Interstitial ordering on the triangular lattice, with a hard core, V₃, V₄, V₅ and V₆

The infinite triangular lattice consists of the integer points (x, y), with metric R² = x² + xy + y². Each site has an occupation n = 0 or 1, and H = Σ V nᵢnⱼ, counting each pair once, with couplings labelled by symmetry class. No two particles may form a pair of class 1 or 2. The particles model guest atoms in one gallery of a layered host, ignoring any lower symmetry of the host.

class | R² | example | pairs per site
1 | 1 | (0,0) to (1,0) | 3
2 | 3 | (0,0) to (1,1) | 3
3 | 4 | (0,0) to (2,0) | 3
4 | 7 | (0,0) to (2,1) | 6
5 | 9 | (0,0) to (3,0) | 3
6 | 12 | (0,0) to (2,2) | 3

Bound the least energy per site E₀ at each filling θ from 0 to close packing, for (V₃, V₄, V₅, V₆) = (3, 2, −1, −1), (3, −1, 2, −2), (4, 2, −1, −2), (6, −1, 1, −2) and (6, 2, 1, 4).

With spatial averages θ = ⟨n⟩ and P = ⟨nᵢnⱼ⟩, the energy per site is E = 3V₃P₃ + 6V₄P₄ + 3V₅P₅ + 3V₆P₆. An inequality that holds in every state of a small cluster can be averaged over all the cluster's symmetry images. That makes it a linear constraint on these moments in any configuration, periodic or not. Below, a, b, c, … are the values on a cluster's sites, in order, and brackets give the classes of their pairs. Coexisting domains of two structures attain the chord between their points (θ, E). Kanamori's method proves a chord to be E₀ by writing E minus the chord as a sum of nonnegative terms.

For (3, 2, −1, −1), E = 9P₃ + 12P₄ − 3P₅ − 3P₆. A search of periodic cells suggests these structures, with moments (θ, P₃, P₄, P₅, P₆):
I: the empty lattice; (0, 0, 0, 0, 0); E = 0
II: particles only at (0,0), with periods (3,0), (0,3) (9-site 3×3 cell); (1/9, 0, 0, 1/9, 0); E = −1/3
III: particles only at (0,0), (2,0), with periods (2,2), (−2,4) (12-site 2√3×2√3 cell); (1/6, 1/12, 0, 0, 1/6); E = 1/4
IV: particles only at (0,0), with periods (2,0), (0,2) (4-site 2×2 cell); (1/4, 1/4, 0, 0, 1/4); E = 3/2

On the right triangle a (−2,0), b (1,0), c (0,2) [bc excluded; ab in class 5; ac in 6], the integer N = b+c−a has ⟨N⟩ = θ and ⟨N²⟩ = 3θ − 2P₅ − 2P₆, so N(N−1) ≥ 0 gives L₁ = θ − P₅ − P₆ ≥ 0.
Chord I–II is exact, as E + 3θ = 3L₁ + 9P₃ + 12P₄ ≥ 0.
On the 9-site cluster a (2,−1), b (0,0), c (1,0), d (2,0), e (−1,1), f (0,1), g (1,1), k (0,2), l (1,2), add these lines, whose means follow the arrows:
  −(a + b + c + d + e + f + g + k + l) → −9θ
  af + bd + bk + cl + dk + eg → 6P₃
  ae + ak + al + bl + de + el → 6P₄
Over 24 allowed states the least sum is −1, so L₂ = 1 − 9θ + 6P₃ + 6P₄ ≥ 0.
Chord II–III is exact, as E − ((21/2)θ − 3/2) = 3L₁ + (3/2)L₂ + 3P₄ ≥ 0.
On the sites of L₂, add:
  −2(b + d + k) − 3(a + c + e + f + g + l) → −24θ
  3(af + cl + eg) + bd + bk + dk → 12P₃
  3(ae + al + el) + 2(ak + bl + de) → 15P₄
Over 24 allowed states the least sum is −3, so L₃ = 1 − 8θ + 4P₃ + 5P₄ ≥ 0.
Chord III–IV is exact, as E − (15θ − 9/4) = 3L₁ + (9/4)L₃ + (3/4)P₄ ≥ 0.
On a (1,−1), b (−2,0), c (0,0), d (0,1) [ac, ad, cd excluded; bc in 3; ab, bd in 4], N = a−b+c+d has ⟨N⟩ = 2θ and ⟨N²⟩ = 4θ − 2P₃ − 4P₄, so N(N−1) ≥ 0 gives L₄ = θ − P₃ − 2P₄ ≥ 0.
Also 1/4 − θ = (1/4)L₃ + L₄ + (3/4)P₄, so IV is close-packed.

So at chemical potential μ the ground state has θ = 1/9 for −3 < μ < 21/2 and θ = 1/6 for 21/2 < μ < 15. A linear program at fixed θ also bounds E₀, starting from the range that the one-site moment leaves each term alone (Fréchet's inequalities). The table gives its bound at the θ of II, III and IV as larger clusters are admitted, and the worst gap there, relative to |E| = 3/2 of IV.

θ | 1/9 | 1/6 | 1/4 | gap
each term alone (Fréchet) | −2/3 | −1 | −3/2 | 200%
plus L on ≤ 3 sites | −1/3 | −1/2 | −3/4 | 150%
plus L on ≤ 4 sites | −1/3 | −1/2 | −3/4 | 150%
plus L on ≤ 9 sites | −1/3 | 1/4 | 3/2 | 0

For (3, −1, 2, −2), E = 9P₃ − 6P₄ + 6P₅ − 6P₆. The candidates are:
I: θ = 0, E = 0
V: particles only at (0,0), with periods (2,2), (−2,4) (12-site 2√3×2√3 cell); (1/12, 0, 0, 0, 1/12); E = −1/2
VI: particles only where 2x − y ≡ 0 mod 8 (8-site cell); (1/8, 0, 1/24, 0, 1/24); E = −1/2
VII: particles only where 2x − y ≡ 0 mod 7 (7-site √7×√7 cell); (1/7, 0, 1/14, 0, 0); E = −3/7
III: θ = 1/6, E = −1/4
IV: θ = 1/4, E = 3/4

On a (0,0), b (1,0), c (0,1), d (2,2) [ab, ac, bc excluded; bd, cd in 4; ad in 6], N = a+b+c−d has ⟨N⟩ = 2θ and ⟨N²⟩ = 4θ − 4P₄ − 2P₆, so N(N−1) ≥ 0 gives L₅ = θ − 2P₄ − P₆ ≥ 0.
Chord I–V is exact, as E + 6θ = 6L₅ + 9P₃ + 6P₄ + 6P₅ ≥ 0.
On a (0,−1), b (1,−1), c (2,−1), d (−1,0), e (0,0), f (1,0), g (2,0), k (−1,1), l (0,1), m (1,1), o (−1,2), p (0,2), add:
  −(a + b + c + d + e + f + g + k + l + m + o + p) → −12θ
  ac + al + bk + bm + cl + df + do + eg + ep + fo + gp + km → 12P₃
  ag + am + ao + bo + bp + cd + ck + cp + dm + dp + gk + go → 12P₄
  ap + co + dg → 3P₅
Over 52 allowed states the least sum is −1, so L₆ = 1 − 12θ + 12P₃ + 12P₄ + 3P₅ ≥ 0.
Chord V–VI is exact, as E + 1/2 = 6L₅ + (1/2)L₆ + 3P₃ + (9/2)P₅ ≥ 0.
On a (1,−1), b (2,−1), c (0,0), d (1,0), e (2,0), f (0,1), g (1,1), k (2,1), l (0,2), m (1,2), add:
  −(a + b + c + d + e + f + g + k + l + m) → −10θ
  ag + bf + bk + ce + cl + dm + el + fk → 8P₃
  ak + al + bl + bm + ck + cm → 6P₄
  am → P₅
Over 28 allowed states the least sum is −1, so L₇ = 1 − 10θ + 8P₃ + 6P₄ + P₅ ≥ 0.
Chord VI–VII is exact, as E − (4θ − 1) = 6L₅ + L₇ + P₃ + 5P₅ ≥ 0.
On a (0,−1), b (1,−1), c (−1,0), d (0,0), e (1,0), f (2,0), g (−1,1), k (0,1), add:
  −(a + b + c + d + e + f + g + k) → −8θ
  ak + bg + ce + df → 4P₃
  af + fg → 2P₄
  cf → P₅
Over 16 allowed states the least sum is −1, so L₈ = 1 − 8θ + 4P₃ + 2P₄ + P₅ ≥ 0.
Chord VII–III is exact, as E − ((15/2)θ − 3/2) = 6L₅ + (3/4)L₇ + (3/4)L₈ + (9/2)P₅ ≥ 0.
Chord III–IV is exact, as E − (12θ − 9/4) = 6L₅ + (9/4)L₈ + (3/2)P₄ + (15/4)P₅ ≥ 0.
So θ = 1/12 for −6 < μ < 0, θ = 1/8 for 0 < μ < 4, θ = 1/7 for 4 < μ < 15/2 and θ = 1/6 for 15/2 < μ < 12.

For (4, 2, −1, −2), E = 12P₃ + 12P₄ − 3P₅ − 6P₆. The candidates are:
I: θ = 0, E = 0
V: θ = 1/12, E = −1/2
III: θ = 1/6, E = 0
IV: θ = 1/4, E = 3/2

Chord I–V is exact, as E + 6θ = 6L₁ + 12P₃ + 12P₄ + 3P₅ ≥ 0.
Chord V–III is exact, as E − (6θ − 1) = 6L₁ + L₆ ≥ 0.
Chord III–IV is exact, as E − (18θ − 3) = (9/2)L₁ + 3L₃ + (3/2)L₅ + (3/2)P₅ ≥ 0.
So θ = 1/12 for −6 < μ < 6 and θ = 1/6 for 6 < μ < 18. At θ = 1/4 the linear program's bound, with Fréchet's inequalities always kept, drops from 3/2 to 3/4 without L₁. No other single L matters there.

For (6, −1, 1, −2), E = 18P₃ − 6P₄ + 3P₅ − 6P₆. The candidates are:
I: θ = 0, E = 0
V: θ = 1/12, E = −1/2
VI: θ = 1/8, E = −1/2
VII: θ = 1/7, E = −3/7
IV: θ = 1/4, E = 3

Chord I–V is exact, as E + 6θ = 6L₅ + 18P₃ + 6P₄ + 3P₅ ≥ 0.
Chord V–VI is exact, as E + 1/2 = 6L₅ + (1/2)L₆ + 12P₃ + (3/2)P₅ ≥ 0.
Chord VI–VII is exact, as E − (4θ − 1) = 6L₅ + L₇ + 10P₃ + 2P₅ ≥ 0.
On a (1,−1), b (0,0), c (1,0), d (3,0), e (0,1) [ab, ac, ae, bc, be, ce excluded; cd in 3; ad, de in 4; bd in 5], N = a+b+c−d+e has ⟨N⟩ = 3θ and ⟨N²⟩ = 5θ − 2P₃ − 4P₄ − 2P₅, so N(N−1) ≥ 0 gives L₉ = θ − P₃ − 2P₄ − P₅ ≥ 0.
Chord VII–IV is exact, as E − (32θ − 5) = 6L₅ + 5L₈ + 2L₉ ≥ 0.
So θ = 1/12 for −6 < μ < 0, θ = 1/8 for 0 < μ < 4 and θ = 1/7 for 4 < μ < 32.

For (6, 2, 1, 4), E = 18P₃ + 12P₄ + 3P₅ + 12P₆. The candidates are:
I: θ = 0, E = 0
VIII: particles only where 3x − y ≡ 0 mod 13 (13-site √13×√13 cell); (1/13, 0, 0, 0, 0); E = 0
II: θ = 1/9, E = 1/3
VII: θ = 1/7, E = 6/7
IX: particles only where 2x − y ≡ 0 mod 6 (6-site cell); (1/6, 1/18, 1/36, 1/18, 0); E = 3/2
X: particles only where 4x − y ≡ 0, 2 mod 10 (10-site cell); (1/5, 2/15, 1/60, 1/30, 1/15); E = 7/2
IV: θ = 1/4, E = 15/2

Chord I–VIII is exact, as E = 18P₃ + 12P₄ + 3P₅ + 12P₆ ≥ 0.
On a (0,−1), b (1,−1), c (2,−1), d (3,−1), e (−1,0), f (0,0), g (1,0), k (2,0), l (−1,1), m (0,1), o (1,1), p (2,1), r (−1,2), s (0,2), t (1,2), add:
  −(a + b + c + f + g + k + l + m + o + p + r + s + t) → −13θ
  ac + am + bl + bo + cm + cp + do + er + fk + fs + gr + gt + ks + lo + mp + rt → 16P₃
  ak + ao + ar + bp + br + bs + cl + cs + ct + es + fp + ft + kl + kr + lt + pr → 16P₄
  as + bt + cr + lp → 4P₅
  ap + et → 2P₆
  at − de → 0, in a further class 7, with R² = 13
Over 131 allowed states the least sum is −1, so L₁₀ = 1 − 13θ + 16P₃ + 16P₄ + 4P₅ + 2P₆ ≥ 0.
Chord VIII–II is exact, as E − ((39/4)θ − 3/4) = (3/4)L₁₀ + 6P₃ + (21/2)P₆ ≥ 0.
On a (2,−1), b (0,0), c (1,0), d (2,0), e (3,0), f (0,1), g (1,1), k (2,1), l (0,2), m (1,2), o (2,2), add:
  −(a + b + c + d + e + f + g + k + l + m + o) → −11θ
  af + ak + bd + bl + ce + cm + dl + do + em + fk + lo → 11P₃
  al + am + bk + bm + co + ef + el + fo → 8P₄
  ao + be → 2P₅
  bo → P₆
Over 45 allowed states the least sum is −1, so L₁₁ = 1 − 11θ + 11P₃ + 8P₄ + 2P₅ + P₆ ≥ 0.
Chord II–VII is exact, as E − ((33/2)θ − 3/2) = (3/2)L₁₁ + (3/2)P₃ + (21/2)P₆ ≥ 0.
Chord VII–IX is exact, as E − (27θ − 3) = (3/2)L₇ + (3/2)L₈ + 12P₆ ≥ 0.
On the centred triangle a (2,−2), b (−2,0), c (0,0), d (0,2) [ac, bc, cd in 3; ab, ad, bd in 6], N = a+b−c+d has ⟨N⟩ = 2θ and ⟨N²⟩ = 4θ − 6P₃ + 6P₆, so N(N−1) ≥ 0 gives L₁₂ = θ − 3P₃ + 3P₆ ≥ 0.
On a (1,−1), b (2,−1), c (0,0), d (1,0), e (2,0), f (3,0), g (0,1), k (1,1), l (2,1), m (0,2), add:
  −(a + b + d + e + f + g + k + m) → −8θ
  ak + bg + df + em → 4P₃
  af + am + bm + fg + fm − cl → 4P₄
Over 31 allowed states the least sum is −1, so L₁₃ = 1 − 8θ + 4P₃ + 4P₄ ≥ 0.
Chord IX–X is exact, as E − (60θ − 17/2) = 7L₈ + 4L₉ + 4L₁₂ + (3/2)L₁₃ ≥ 0.
On (−2,0), (0,0), (0,2) [ab, bc in 3; ac in 6], (a−b+c)(a−b+c−1) ≥ 0 gives L₁₄ = θ − 2P₃ + P₆ ≥ 0.
Chord X–IV is exact, as E − (80θ − 25/2) = 11L₈ + 8L₉ + (3/2)L₁₃ + 12L₁₄ ≥ 0.
So θ = 1/13 for 0 < μ < 39/4, θ = 1/9 for 39/4 < μ < 33/2, θ = 1/7 for 33/2 < μ < 27, θ = 1/6 for 27 < μ < 60 and θ = 1/5 for 60 < μ < 80. At θ = 1/4 the linear program's bound drops from 15/2 to 13/2 without L₁₄. No other single L matters there.

The searches whose results were kept took 0.5 s, with candidate clusters and inequalities already listed.